Spin- and valley-polarized electrons in graphene's n = 1 Landau level at ν = 1/9 with Rytova–Keldysh repulsion: bounds in the thermodynamic limit

Spin- and valley-polarized electrons are restricted to graphene's n = 1 Landau level of the infinite plane, at filling ν = 1/9. In units of the magnetic length ℓ and e²/ℓ, the potential's Fourier transform is 2πf(q)/q with f = 1/(1 + 2 q), the level's form factor is F(q) exp(−q²/4) with F = 1 − (1/4) q², and a uniform background cancels the q = 0 term. Bound e, the least energy per particle of a translation-invariant state.

Bounds are rounded outwards (lower ones down, upper ones up). Gaps come from the printed numbers.

A full level has the exchange energy −X, with X = ½∫ f F² exp(−q²/2) dq ≈ 0.236160 (rounded up), and uniform Hartree–Fock has e₀ = −νX ≈ −0.02624. Fourier components b_G of the local filling add Σ b_G² U(G)/(2ν), where U is the direct minus the exchange potential. These periodic states (the crystals are triangular), averaged over translations, bound e from above. Each shows its first shells with |b_G| > 0.002, with U at the unrounded G, and r collects the other shells and the rounding.
Stripes of wave number 0.95, G ≈ 0.95, 1.90, 2.85: e₀ + (9/2)·[2·0.109²·(−0.303) + 2·0.102²·(−0.377) + 2·0.092²·(−0.301) + r] ≤ −0.142, with r ≈ −0.0057.
Electron crystal, G ≈ 0.90, 1.56, 1.80: e₀ + (9/2)·[6·0.091²·(−0.275) + 6·0.061²·(−0.395) + 6·0.050²·(−0.384) + r] ≤ −0.17054, with r ≈ −0.003825.
Two-electron bubbles, G ≈ 0.63, 1.10, 1.27: e₀ + (9/2)·[6·0.090²·0.001 + 6·0.057²·(−0.358) + 6·0.044²·(−0.387) + r] ≤ −0.103, with r ≈ −0.0057.
Three-electron bubbles, G ≈ 0.52, 0.90, 1.04: e₀ + (9/2)·[6·0.090²·0.258 + 6·0.057²·(−0.275) + 6·0.043²·(−0.339) + r] ≤ −0.037, with r ≈ −0.006.

The pair projector on relative angular momentum m has the Fourier transform 4π L_m(q²) exp(−q²/2), with Laguerre's L_m. A positive-definite interaction costs at least its Hartree energy less its self-energy, which for that projector is ν − (−1)^m per particle. Pairs with even m don't occur, so their energies can be changed freely, and the others can be lowered. So add any pair energies w_m with w_m ≤ 0 for odd m and P(q) = f F² + 2q Σ w_m L_m(q²) ≥ 0 for q ≥ 0. Then e ≥ −X − (8/9) Σ_even w_m + (10/9) Σ_odd w_m.
With w₀, …, w₂ = −0.046, −0.025, 0, Σ w_m L_m(x) = −0.071 + 0.025 x, at x = q². An exact root count shows P ≥ 0, with a local minimum of 0.0036 at q ≈ 1.49. So e ≥ −0.23616 + (−8/9)·(−0.046) + (10/9)·(−0.025) ≥ −0.22305.
With w₀, …, w₈ = −0.154, −0.0914, −0.053, −0.029, −0.0155, −0.0082, −0.0036, −0.0014, 0, Σ w_m L_m(x) = −0.3561 + 0.4188 x − 0.3984 x²/2! + 0.294 x³/3! − 0.1595 x⁴/4! + 0.0592 x⁵/5! − 0.0134 x⁶/6! + 0.0014 x⁷/7!, at x = q². An exact root count shows P ≥ 0, with local minima of 8.7×10⁻⁵ at q ≈ 0.99, 2.5×10⁻⁵ at q ≈ 1.97, 0.0018 at q ≈ 3.08 and 1.0 at q ≈ 4.33. So e ≥ −0.23616 + (−8/9)·(−0.2261) + (10/9)·(−0.13) ≥ −0.17963.

The table gives nearly the best such bound, with w_m to six places, as more m are used, so its rows are separate certificates that can beat the more coarsely rounded working above. It also describes the dual optimum (uncertified): the rings where P = 0, which carry all its structure factor, and its pairs per particle in each channel, which would be 2/9 without correlations.
m ≤ | e ≥ | gap | first rings, q | pairs, m = 1, 3, … | time
0 | −0.23616 | 45% | – | – | 30 ms
2 | −0.22199 | 36% | 1.50 | 0 | 0.1 s
4 | −0.19575 | 17% | 1.20, 2.67 | 0, 0 | 60 ms
6 | −0.18476 | 9.9% | 1.06, 2.22, 3.60 | 0, 0, 0 | 0.1 s
8 | −0.17955 | 6.2% | 0.98, 1.97, 3.08 | 0, 0, 0, 0 | 0.2 s
12 | −0.17590 | 3.7% | 0.92, 1.73, 2.58 | 0, 0, 0, 0 | 0.3 s
20 | −0.17541 | 3.4% | 0.90, 1.66, 2.43 | 0, 0, 0, 0 | 0.6 s
32 | −0.17533 | 3.3% | 0.90, 1.64, 2.22 | 0, 0, 0, 0 | 0.7 s
So −0.17533 ≤ e ≤ −0.17054, with the lower bound from the row m ≤ 32, whose own certificate isn't printed. Gaps are shares of e₀ − (−0.17054) = 0.1443, and include the trial state's error.

Other fillings, with m ≤ 20:
ν | e ≥ | e ≤ | best state tried
1/6 | −0.19698 | −0.18849 | electron crystal
1/4 | −0.21646 | −0.20186 | electron crystal
1/3 | −0.22724 | −0.20731 | electron crystal
2/5 | −0.23171 | −0.20923 | electron crystal
1/2 | −0.23533 | −0.21085 | electron crystal